Necessary and sufficient conditions for the finite-range well (1 − √r)/r to bind

In the continuum in three dimensions, H = −∇² − g v(r) (ħ = 1, mass ½), with v(r) = (1 − √r)/r for r < 1 and v = 0 beyond. For angular momenta ℓ = 0, 1, 2, 4, 5, 6 and 8, bound the coupling at which the first bound state appears.

Bounds and their coefficients are rounded outwards (lower bounds down, sufficient couplings up). The table of lower bounds and the errors come from the printed numbers.

With t = ln r and λ = ℓ + ½, a sector binds exactly when some w(t), which stands for √r times the radial function, has ∫(w′² + λ²w²) dt < g∫q w² dt, where q = r²v. Hölder's inequality and the sharp Sobolev inequality on the line then require g^p I(p) ≥ C(2λ)^(2p−1), with I(p) = ∫q^p dt and C = p^p Γ(p)²/((p − 1)^(p−1) Γ(2p)) (Glaser–Martin–Grosse–Thirring). p = 1 is Bargmann's condition.

I(1) = ∫₀¹ [1 − √r] dr = 1 − 2/3 = 1/3 ≈ 0.333333, so g ≥ 6λ
I(5/4) ≈ 0.181614, so g ≥ 10.093λ^(6/5)
I(3/2) ≈ 0.101587, so g ≥ 11.729λ^(4/3)
I(2) = ∫₀¹ [r − 2r^(3/2) + r²] dr = 1/2 − 4/5 + 1/3 = 1/30 ≈ 0.0333333, so g ≥ 12.649λ^(3/2)
I(3) = ∫₀¹ [r² − 3r^(5/2) + 3r³ − r^(7/2)] dr = 1/3 − 6/7 + 3/4 − 2/9 = 1/252 ≈ 0.00396825, so g ≥ 12.196λ^(5/3)
I(4) = ∫₀¹ [r³ − 4r^(7/2) + 6r⁴ − 4r^(9/2) + r⁵] dr = 1/4 − 8/9 + 6/5 − 8/11 + 1/6 = 1/1980 ≈ 0.000505051, so g ≥ 11.446λ^(7/4)
I(6) = ∫₀¹ [r⁵ − 6r^(11/2) + 15r⁶ − 20r^(13/2) + 15r⁷ − 6r^(15/2) + r⁸] dr = 1/6 − 12/13 + 15/7 − 8/3 + 15/8 − 12/17 + 1/9 = 1/111384 ≈ 8.97795×10⁻⁶, so g ≥ 10.349λ^(11/6)
p → ∞ is Hardy's bound. q peaks at r ≈ 0.444, where dq/dr = 1 − 3√r/2 vanishes, and q ≤ 4/27 gives g ≥ 27λ²/4.

The resulting lower bounds on g are:
ℓ | p = 1 | 5/4 | 3/2 | 2 | 3 | 4 | 6 | ∞
0 | 3.00 | 4.39 | 4.65 | 4.47 | 3.84 | 3.40 | 2.90 | 1.68
1 | 9.00 | 16.4 | 20.1 | 23.2 | 23.97 | 23.2 | 21.7 | 15.1
2 | 15.0 | 30.3 | 39.7 | 49.9 | 56.1 | 56.89 | 55.5 | 42.1
4 | 27.0 | 61.3 | 87.1 | 120 | 149 | 159.1 | 163.1 | 136
5 | 33.0 | 78.0 | 113 | 163 | 209 | 226 | 235.6 | 204
6 | 39.0 | 95.3 | 142 | 209 | 276 | 302 | 320.0 | 285
8 | 51.0 | 131 | 203 | 313 | 431 | 484 | 523 | 487

As v never rises, the s wave also needs √g ∫√v dr ≥ π/2 (Calogero–Cohn), and ∫√v dr ≈ 1.33333 gives g ≥ 1.38.

Any trial w gives a sufficient coupling, the left side's integral over the right's. Calogero's has a kink at r = R, and the Sobolev optimizers are smooth.
ℓ = 0: √min(r/R, R/r) with R = 0.32 gives 1/0.17425, or 5.74. √sech(ln(r/0.28)) gives (3π/8)/0.243929, or 4.830.
ℓ = 1: min(r/R, R/r)^(3/2) with R = 0.38 gives 3/0.085925, or 35.0. sech²(3 ln(r/0.32)/4) gives (24/5)/0.193170, or 24.85.
ℓ = 2: min(r/R, R/r)^(5/2) with R = 0.41 gives 5/0.055850, or 89.6. sech³(5 ln(r/0.35)/6) gives (64/7)/0.157308, or 58.13.
ℓ = 4: min(r/R, R/r)^(9/2) with R = 0.43 gives 9/0.032304, or 279. sech⁵(9 ln(r/0.38)/10) gives (1536/77)/0.121074, or 164.76.
ℓ = 5: min(r/R, R/r)^(11/2) with R = 0.44 gives 11/0.026596, or 414. sech⁵(11 ln(r/0.4)/10) gives (512/21)/0.102234, or 238.49.
ℓ = 6: min(r/R, R/r)^(13/2) with R = 0.43 gives 13/0.022582, or 576. sech⁸(13 ln(r/0.39)/16) gives (32768/935)/0.1076684, or 325.5.
ℓ = 8: min(r/R, R/r)^(17/2) with R = 0.44 gives 17/0.017338, or 981. sech⁸(17 ln(r/0.41)/16) gives (32768/715)/0.0849041, or 539.8.

A validated node count gives the true thresholds, and relative errors are measured from the middle of its interval. The table has them for the better upper bound and for the best finite p above. Its last columns share out the latter's loss, unless that is negligible, between the two inequalities, in the true state (uncertified).
ℓ | between | upper bound's error | p | its error | Hölder's share | Sobolev's
0 | 4.7994 and 4.7995 | 0.64% | 3/2 | 3.1% | 84% | 16%
1 | 24.595 and 24.596 | 1.0% | 3 | 2.5% | 75% | 25%
2 | 57.740 and 57.741 | 0.67% | 4 | 1.5% | 73% | 27%
4 | 164.199 and 164.200 | 0.34% | 6 | 0.67% | 69% | 31%
5 | 237.595 and 237.596 | 0.38% | 6 | 0.84% | 67% | 33%
6 | 324.46 and 324.47 | 0.32% | 6 | 1.4% | 62% | 38%
8 | 538.68 and 538.69 | 0.21% | 6 | 2.9% | 57% | 43%